Glauber dynamics of the Ising antiferromagnet in a field on the body-centred cubic lattice

Every site of the body-centred cubic lattice (each site has 8 neighbours) has a spin + or −. A configuration's weight has a factor 4/5 per bond with equal spins and 3 per +. At rate 1 each site is redrawn given the rest. Bound the generator's least nonzero decay rate Δ, for all large periodic systems whose sides are multiples of 6 cells.

All bounds and ranges are rounded outwards (lower limits down, upper ones up). The percentage width comes from the printed bounds.

Dobrushin's bound. A one-site difference between two coupled copies heals at rate 1. It spreads to a neighbour no faster than its influence, the total variation by which it changes that neighbour's law. So Δ ≥ 1 − Σ influence. Throughout, outside neighbours are treated as independent, even if shared or adjacent, which only adds cases. A site's law, as one neighbour (the partner) changes, with one row for each value of its odds:
other neighbours | odds +:− without the partner | P(+) if the partner is +, − | influence (decimals rounded up)
+++++++ | 49152:78125 | 196608/587233, 12288/27913 | 0.1055
++++++− | 3072:3125 | 12288/27913, 768/1393 | 0.1112
+++++−− | 192:125 | 768/1393, 48/73 | 0.1063
++++−−− | 12:5 | 48/73, 3/4 | 27/292
+++−−−− | 15:4 | 3/4, 75/91 | 27/364
++−−−−− | 375:64 | 75/91, 1875/2131 | 0.0557
+−−−−−− | 9375:1024 | 1875/2131, 46875/50971 | 0.0398
−−−−−−− | 234375:16384 | 46875/50971, 1171875/1237411 | 0.0274
With the largest influences rounded up, 1 − (8·0.1112) gives Δ ≥ 0.1104.

Pairs. Minus the generator is a sum H of projectors hₓ = 1 − (conditional average over site x), which commute unless adjacent, so H² ≥ H + Σ{h,h′} over bonds. Also {h,h′} ≥ −c(h + h′), with c the two sites' maximal correlation given the rest. The largest distinct values:
their odds without each other | joint weights | c²
3072:3125, 3072:3125 | [[9437184,12000000], [12000000,9765625]] | 0.012344
So the largest c equals the largest influence, and this gains nothing on Dobrushin.

The coefficient of h may depend on the other sites, which h leaves alone. An exact check shows {h,h′} + ah + a′h′ ≥ 0 with these a, listed by the site's odds without its partner, for partner +, −:
49152:78125 → 0.099, 0.11; 234375:16384 → 0.024, 0.098; 3072:3125 → 0.097, 0.126; 9375:1024 → 0.034, 0.109; 192:125 → 0.089, 0.135; 375:64 → 0.047, 0.12; 12:5 → 0.077, 0.135; 15:4 → 0.062, 0.13
Over its bonds, a site's a add up, for example, to 8·0.099 = 0.792 amid ++++++++; 0.11 + 7·0.097 = 0.789 amid +++++++−; 2·0.126 + 6·0.089 = 0.786 amid ++++++−−; 3·0.135 + 5·0.077 = 0.79 amid +++++−−−; 4·0.135 + 4·0.062 = 0.788 amid ++++−−−−; 3·0.047 + 5·0.13 = 0.791 amid +++−−−−−; 2·0.034 + 6·0.12 = 0.788 amid ++−−−−−−. The largest possible sum is 0.792, so Δ ≥ 0.208.

Clusters. A semidefinite program shares the products in H² among the bonds and the connected sets of k sites, so that each set's Σb{h,h′} + Σah is ≥ 0 for every boundary. Then Δ ≥ 1 − Σa, summed over the sets that contain a site.
k | shapes | boundary cases | Δ ≥ (each a constant) | Δ ≥ (each a depends on the neighbours) | unknowns in the latter | seconds
2 | 1 | 36 | 0.111 | 0.215 | 16 | 0.04
3 | 1 | 288 | 0.121 | 0.224 | 55 | 0.6
4 | 3 | 2758 | 0.128 | 0.227 | 129 | 38
Without the positive products of non-neighbours, k = 4 gives 0.225.

Upper bound. Δ ≤ ⟨H²⟩/⟨H⟩ for any test function. Take Σεₓuₓ, with u = 1, −1 on +, − and ε alternating in sign. With dₓ = hₓuₓ, the ratio is 1 + 2Σ_bonds Re(ε*ε′)⟨dd′⟩/Σ_sites |ε|²⟨d²⟩. Each average lies between its extremes over all boundary conditions of a surrounding patch:
patch | ⟨d²⟩ | ⟨dd′⟩ | Δ ≤
16 sites (0.1 s) | 0.605 to 0.948 | 0.053 to 0.102 | 0.553
20 sites (2 s) | 0.616 to 0.945 | 0.055 to 0.101 | 0.535
Per cell, the last is 1 + (−8·0.055)/(0.945). So 0.227 ≤ Δ ≤ 0.535, a width of 58% of the upper bound.